SU(3) electrons at fillings 1/5, 3/5 and 11/10 of the n = 1 Landau level, in an inversion layer

Electrons with three degenerate flavours on the infinite plane are confined to the n = 1 Landau level, with ν particles per flux quantum. Lengths are in magnetic lengths ℓ, and energies in e²/ℓ. The Coulomb law is averaged over a frozen Fang–Howard profile of density ∝ z² exp(−z). The pair potential v(r) has the transform v̂(k) = (2π/k)(8 + 9k + 3k²)/(8(1 + k)³). The level's form factor is F = 1 − (1/2)x, with x = k². We bound ε, the least interaction energy per particle less the uniform mean field, over all flavour states, in this projected model.

Bounds are rounded outwards: lower ones and their terms down, and upper ones (the trial states' energies) up. Gaps and percentages come from the printed numbers.

The guiding centres Rⱼ have a structure factor s = ⟨|Σⱼ exp(ik·Rⱼ)|²⟩/N ≥ 0, averaged over angles and without the mean density's peak. Write x = k² and [f] = ∫s f exp(−x/2) dx. A particle has on average aₘ = 2ν − 2(−1)ᵐ + [Lₘ] ≥ 0 partners of relative angular momentum m, with Laguerre's Lₘ(x). Swapping a pair's flavours gives −(−1)ᵐ, so the SU(3) generators' structure factor, also nonnegative, has moments [Lₘ]′ = 16/3 − (4/3)aₘ for even m and −16/3 + (2/3)aₘ for odd m. With U = (1 − (1/2)x)² v̂/(4π), ε = ε₀ + [U]/2, where ε₀ = −½∫U exp(−x/2) dx = −0.21999, rounded down. Since s ≥ 0, any W ≤ U has [W] ≤ [U], and any Y ≥ 0 has [Y] ≥ 0. A certificate is a W whose moment the constraints bound from below. Interval arithmetic proves each inequality for all x > 0.

ν = 1/5.
W = (841/15000)L₀ + (3959/150000)L₁ + (9007/300000)L₂ + (3781/300000)L₃ + (341/75000)L₄ + (1/750)L₅ = 3929/30000 − (44731/300000)x + (16267/150000)x²/2 − (13237/300000)x³/6 + (841/75000)x⁴/24 − (1/750)x⁵/120 ≤ U
Y = 0.00004L₀ − 0.00001L₁ + 0.00002L₂ − 0.00001L₃ + 0.00001L₄ − 0.00001L₅ = 0.00004 + 0.00001x − 0.00005x²/2 + 0.00007x³/6 − 0.00004x⁴/24 + 0.00001x⁵/120 ≥ 0

x | 0.5 | 1 | 1.5 | 2.5 | 4 | 5.7 | 9.5 | 13.8
U | 0.1585 | 0.0391 | 0.0068 | 0.0043 | 0.0440 | 0.1074 | 0.2693 | 0.4629
W | 0.0691 | 0.0292 | 0.0068 | −0.0006 | 0.0397 | 0.1073 | 0.2489 | 0.4570
Y | 0.00004 | 0.00004 | 0.00003 | 0.00003 | 0.0001 | 0.0002 | 0.0008 | 0.0073

So [W] − [Y]′ = 0.10008 − (3929/15000)ν + 0.05612a₀ + 0.0264a₁ + 0.03005a₂ + 0.01261a₃ + 0.00456a₄ + 0.00134a₅, and ε ≥ −0.21999 + 0.02384 = −0.19615.

ν = 3/5.
W = 0.01237L₀ + 0.01179L₂ + 0.00197L₃ = 0.02613 − 0.02949x + 0.0177x²/2 − 0.00197x³/6 ≤ U

x | 0.5 | 1 | 2.1 | 4 | 7 | 11.3 | 15
U | 0.1585 | 0.0391 | 0.0002 | 0.0440 | 0.1609 | 0.3496 | 0.5177
W | 0.0136 | 0.0052 | 0.0002 | 0.0288 | 0.1407 | 0.3492 | 0.4669

So [W] = 0.04438 − 0.05226ν + 0.01237a₀ + 0.01179a₂ + 0.00197a₃, and ε ≥ −0.21999 + 0.00651 = −0.21348.

ν = 11/10. No short certificate was found that gains much.

Upper bounds come from Hartree–Fock states with full flavours and one partly filled. Uniform occupation f of a flavour gives its particles fε₀.

State | ν = 1/5 | ν = 3/5 | ν = 11/10
uniform occupation | −0.0439 | −0.1319 | −0.2019
stripes | −0.1625 (period 5.7) | −0.1966 (period 5.2) | −0.2123 (period 7.3)
triangular Wigner crystal | −0.1835 | −0.1995 (of holes) | −0.2146
triangular crystal of 2-particle bubbles | −0.1593 | −0.2007 (of holes) | −0.2093
triangular crystal of 3-particle bubbles | – | −0.1957 (of holes) | –

Optimized lower bounds follow, first from the pair constraints up to a given m, and last with one group of them left out.

Constraints | ν = 1/5 | ν = 3/5 | ν = 11/10 | Time
s ≥ 0 alone | −0.2200 | −0.2200 | −0.2200 | –
m ≤ 1 | −0.2200 | −0.2200 | −0.2200 | 0.04 s
m ≤ 3 | −0.2002 | −0.2135 | −0.2200 | 0.05 s
m ≤ 5 | −0.1959 | −0.2135 | −0.2200 | 0.06 s
m ≤ 7 | −0.1951 | −0.2135 | −0.2200 | 0.09 s
m ≤ 11 | −0.1951 | −0.2135 | −0.2200 | 0.1 s
m ≤ 15 | −0.1950 | −0.2135 | −0.2200 | 0.2 s
m ≤ 19 | −0.1949 | −0.2135 | −0.2200 | 0.2 s
m ≤ 18 without aₘ ≥ 0 | −0.2200 | −0.2200 | −0.2200 | –
m ≤ 19 without the flavour channel | −0.1949 | −0.2135 | −0.2200 | –

With gaps relative to the best trial energy:
At ν = 1/5, −0.1949 ≤ ε ≤ −0.1835 (6.2%); at maximal polarization, the pair constraints of the one partly filled flavour give ε ≥ −0.1948.
At ν = 3/5, −0.21348 ≤ ε ≤ −0.2007 (6.4%); at maximal polarization, the pair constraints of the one partly filled flavour give ε ≥ −0.2117.
At ν = 11/10, −0.2200 ≤ ε ≤ −0.2146 (2.5%); at maximal polarization, the pair constraints of the one partly filled flavour give ε ≥ −0.2151.

The first amplitudes at the relaxations' optima are uncertified, and 0 means under 0.0005. They're left out for ν = 11/10.

m | 0 | 1 | 2 | 3 | 4 | 5 | 6 | 7
pseudopotential Vₘ | 0.374 | 0.311 | 0.289 | 0.249 | 0.222 | 0.203 | 0.188 | 0.176
ν = 1/5: aₘ with pair constraints | 0 | 0 | 0 | 0 | 0 | 0 | 0 | 0
in the best trial state | 0 | 0.01 | 0 | 0.17 | 0 | 0.71 | 0 | 1.38
ν = 3/5: aₘ with pair constraints | 0 | 2.00 | 0 | 0 | 1.74 | 4.35 | 0 | 0
in the best trial state | 0 | 2.09 | 0 | 1.91 | 0 | 2.45 | 0 | 2.71